Delsarte–Yudin and Cohn–Woo three-point bounds for 20 particles on the sphere S¹² with the long-range repulsion −r

N = 20 classical particles lie on the unit sphere in ℝ¹³, and r is the chord between two. The energy E sums −r over all 190 pairs, and E₀ is its minimum.

Bounds are rounded outwards (lower ones down, upper ones up). The percentages that pairs and triples leave or close come from the printed bounds, and shares of the slack are rounded so that they add up.

With t = x·y = 1 − r²/2, a pair has f(t) = −(2 − 2t)^(1/2). The zonal polynomials of S¹² are P₁ = t, P₂ = (13t² − 1)/12, P₃ = (5t³ − t)/4, P₄ = (85t⁴ − 30t² + 1)/56, … By the addition theorem, each structure factor S_k = 1 + (1/10) Σ_pairs P_k(t) is a sum of squares. For h = Σ c_k P_k,
E = 200 c₀ − 10 h(1) + Σ_pairs (f − h) + 10 Σ_(k≥1) c_k S_k,
so E₀ ≥ 200 c₀ − 10 h(1) if h ≤ f and c₁, c₂, … ≥ 0.

Where should h touch f? The uniform moments are ⟨t^j⟩ = 0, 1/13, 0, … If S₁ to S_m vanished, a particle's 19 partners would have Σ t^j = 20⟨t^j⟩ − 1 = −1, 7/13, −1, … up to j = m. Rule m, the Gauss or Radau quadrature for these sums, puts w partners at each root t of a polynomial. As f's derivatives are nonnegative, its Hermite interpolant there is an h ≤ f. Each has c_k ≥ 0, and proves E₀ ≥ 10 Σ w f. The last column is the rule's own 1 + Σ w P_(m+1)(t), which no real configuration can make negative. All entries are calculated from the unrounded t and w.
m | polynomial | t (w) | f(t) | lower bound | S_(m+1)
1 | 19t + 1 | −1/19 (19) | −1.451 | −275.681 | −0.53
2 | (t + 1)(39t + 1) | −1 (0.53), −1/39 (18.47) | −2.000, −1.432 | −275.112 | 0.59
At m = 3, 13t² + 26t + 1 has a root outside (−1, 1). Rule 2 has S₄ = 1.8, S₅ = 0.43, S₆ = 1.4, S₇ = 0.49, S₈ = 1.6, and nothing negative up to k = 14, so by duality those degrees add nothing.

For an explicit h of degree 2, round the nodes to −1, 0, 0 (doubled where h is tangent). Calculated unrounded and shown to 5 decimals, f's divided differences are
order 0: −2, −1.41421, −1.41421
order 1: 0.58579, 0.70711
order 2: 0.12132
h = −2 + 0.58579(t + 1) + 0.12132(t + 1)t
= −1.41421 + 0.70711t + 0.12132t²
= −1.40488 + 0.70711 P₁ + 0.11199 P₂.
Here f − h = (t + 1)t² f⁽³⁾(ξ)/6 ≥ 0, h(1) = −0.5858 and E₀ ≥ −275.12.

Could real particles follow rule 2? Call its shells A, B. The polynomials ℓ_a = Σ ℓ_ak P_k that are 1 on shell a and 0 on the others are −0.0263 − 1.0263 P₁, 1.0263 + 1.0263 P₁. Sums of their products would be uniform averages, so a pair in shell c, at t, would carry 20 Σ ℓ_ak ℓ_bk P_k(t)/n_k − ℓ_a(1)δ_bc − ℓ_b(1)δ_ac triangles with the other sides a and b, where n_k = 1, 13 counts harmonics. The table uses the unrounded t and ℓ.
ab on c | Gram determinant | count
AA on A | −4 | 0.499
AB on A | −1.052 | −0.972
BB on A | −0.003 | 19.446
AA on B | −1.052 | −0.028
AB on B | −0.003 | 0.554
BB on B | 0.998 | 16.92
The count is negative for AB on A and AA on B. The count is positive, although a negative determinant forbids the triangle, for AA on A, BB on A and AB on B.

For three distinct particles x, y, z let u = x·y, v = x·z, p = y·z − uv and q = (1 − u²)(1 − v²). The zonal polynomials of the azimuths about x become Q₀ = 1, Q₁ = p, Q₂ = (12p² − q)/11, Q₃ = (14p³ − 3pq)/11, Q₄ = (224p⁴ − 84p²q + 3q²)/143, Q₅ = (288p⁵ − 160p³q + 15pq²)/143, … Averaged over triples, M_k[i, j] = 18⟨u^i v^j Q_k⟩ + ⟨u^(i+j) (1 − u²)^k⟩ is positive semidefinite, by the same addition theorem, and the Gram determinant requires q ≥ p². A semidefinite program adds this up to total degree D, and interval arithmetic verifies its bound.
D | moments | nearest shells t (w) with w > 0.06, uncertified | lower bound | seconds
4 | 10 | −1 (0.5), −0.03 (18.1), 0.12 (0.4) | −275.0911 | 0.09
6 | 22 | −0.9 (0.7), −0.05 (7.5), −0.0008 (10.9) | −275.0668 | 0.2
8 | 40 | −1 (0.4), −0.25 (2.4), −1×10⁻⁵ (16.2) | −275.0419 | 0.3
10 | 66 | −1 (0.4), −0.25 (2.4), 0 (16.2) | no gain | 0.3
12 | 101 | −1 (0.4), −0.25 (2.4), 0 (16.2) | no gain | 1.3

The best of 1000 numerical descents has, numerically, 2 kinds of site (18 + 2). Its pairs lie at t = −1 (×1), −1/2 (×18), 0 (×171), where f = −2.000, −1.732, −1.414. Its verified energy gives −275.0419 ≤ E₀ ≤ −275.0074. Random positions average −265.922, so the correlation energy (the amount that the upper bound saves) is 9.085. Pairs alone leave 1.2% of the correlation energy. Triples close 20.0% of that at D = 4, 43.2% at D = 6, 67.0% at D = 8, 67.0% at D = 10 and 67.0% at D = 12, leaving 0.38%.

At D = 6 the gain over pairs (uncertified) falls to 8% without M₁ and 15% without M₂. It stays above 95% without any one of q ≥ p², M₀ and M₃. At D = 8, S₁ to S₄ are 0, 0.021, 0.69, 1.7 in the relaxed optimum (where 0 means under 10⁻⁴) and 0, 0.013, 0.84, 1.4 in the trial. On the trial, the certificate's slack comes from M₂ (75%), penalized triangles (14%), pairs off the contacts (11%) and smaller terms (under 1%). No pair's slack can exceed the gap, so interval bounds on it show that a ground state has every r ≥ 0.17.